An undecomino in the magnetic field B = 1.5

· · ■ ■ ·
■ ■ ■ ■ ■
■ ■ ■ ■ ·

These unit squares have the origin at the picture's lower left corner. Bound the lowest eigenvalue λ₁ of the continuum (−i∇ − A)², with curl A = B and hard walls.

Bounds, including that on |A|, are rounded outwards (lower ones down, upper ones up). Percentages come from the printed bounds.

The flux is 1.5×11/2π = 2.63 quanta. Take A = B(−0.7y + 1, 0.3x − 0.7).

hull corner | A/B | squared
(0, 2) | (−0.4, −0.7) | 0.65
(0, 0) | (1, −0.7) | 1.49
(4, 0) | (1, 0.5) | 1.25
(5, 1) | (0.3, 0.8) | 0.73
(5, 2) | (−0.4, 0.8) | 0.8
(4, 3) | (−1.1, 0.5) | 1.46
(2, 3) | (−1.1, −0.1) | 1.22

So |A| ≤ 1.23B, and by the triangle inequality no √λₙ moves faster than 1.23 per unit of B. If the bound so carried for level n exceeds Ritz value n − 1, Lehmann–Goerisch restores tight lower bounds below n. Each step thus spends at least one level. At B = 0, where Lehmann–Goerisch starts the chain from Liu's bound on a higher level, 2.4393 ≤ λ₁ ≤ 2.4396. Each row carries one bound to the next field, checks it against the Ritz value below it, and encloses λ₁ there.

at the old B | new B | carried bound | Ritz | λ₁
λ₁₇ ≥ 25.58 | 0.07 | (√25.58 − 0.0861)² ≥ 24.71 | λ₁₆ ≤ 24.51 | 2.439 to 2.441
λ₁₆ ≥ 24.30 | 0.13 | (√24.30 − 0.0738)² ≥ 23.57 | λ₁₅ ≤ 23.38 | 2.441 to 2.442
λ₁₅ ≥ 23.20 | 0.2 | (√23.20 − 0.0861)² ≥ 22.37 | λ₁₄ ≤ 22.21 | 2.444 to 2.445
λ₁₄ ≥ 22.00 | 0.36 | (√22.00 − 0.1968)² ≥ 20.19 | λ₁₃ ≤ 20.05 | 2.456 to 2.457
λ₁₃ ≥ 20.00 | 0.41 | (√20.00 − 0.0615)² ≥ 19.45 | λ₁₂ ≤ 19.32 | 2.460 to 2.462
λ₁₂ ≥ 19.21 | 0.53 | (√19.21 − 0.1476)² ≥ 17.93 | λ₁₁ ≤ 17.81 | 2.475 to 2.476
λ₁₁ ≥ 17.74 | 0.7 | (√17.74 − 0.2091)² ≥ 16.02 | λ₁₀ ≤ 15.94 | 2.502 to 2.503
λ₁₀ ≥ 15.88 | 0.83 | (√15.88 − 0.1599)² ≥ 14.63 | λ₉ ≤ 14.52 | 2.527 to 2.529
λ₉ ≥ 14.39 | 0.92 | (√14.39 − 0.1107)² ≥ 13.56 | λ₈ ≤ 13.45 | 2.547 to 2.549
λ₈ ≥ 13.39 | 1.04 | (√13.39 − 0.1476)² ≥ 12.33 | λ₇ ≤ 12.25 | 2.577 to 2.579
λ₇ ≥ 12.22 | 1.19 | (√12.22 − 0.1845)² ≥ 10.96 | λ₆ ≤ 10.91 | 2.620 to 2.621
λ₆ ≥ 10.83 | 1.35 | (√10.83 − 0.1968)² ≥ 9.573 | λ₅ ≤ 9.463 | 2.671 to 2.672
λ₅ ≥ 9.369 | 1.5 | (√9.369 − 0.1845)² ≥ 8.273 | λ₄ ≤ 7.958 | 2.72487 to 2.72521

After 13 steps with 1381 quintic functions (2.6 s), 2.72487 ≤ λ₁ ≤ 2.72521, a width of 0.12% of the magnetic shift, which is about 2.72521 − 2.4393 = 0.28591. Also 4.129 ≤ λ₂ ≤ 4.131 and 5.941 ≤ λ₃ ≤ 5.943. The Landau bound λ₁ ≥ B reaches 55% of λ₁, and the diamagnetic bound, which is the field-free 2.4393, reaches 90%. Uncertified, the field-free state has the position covariance C ≈ [0.484, 0.102; 0.102, 0.249], so its shift B² det C/tr C ≈ 0.338 in the best linear gauge is 1.18 times the true one.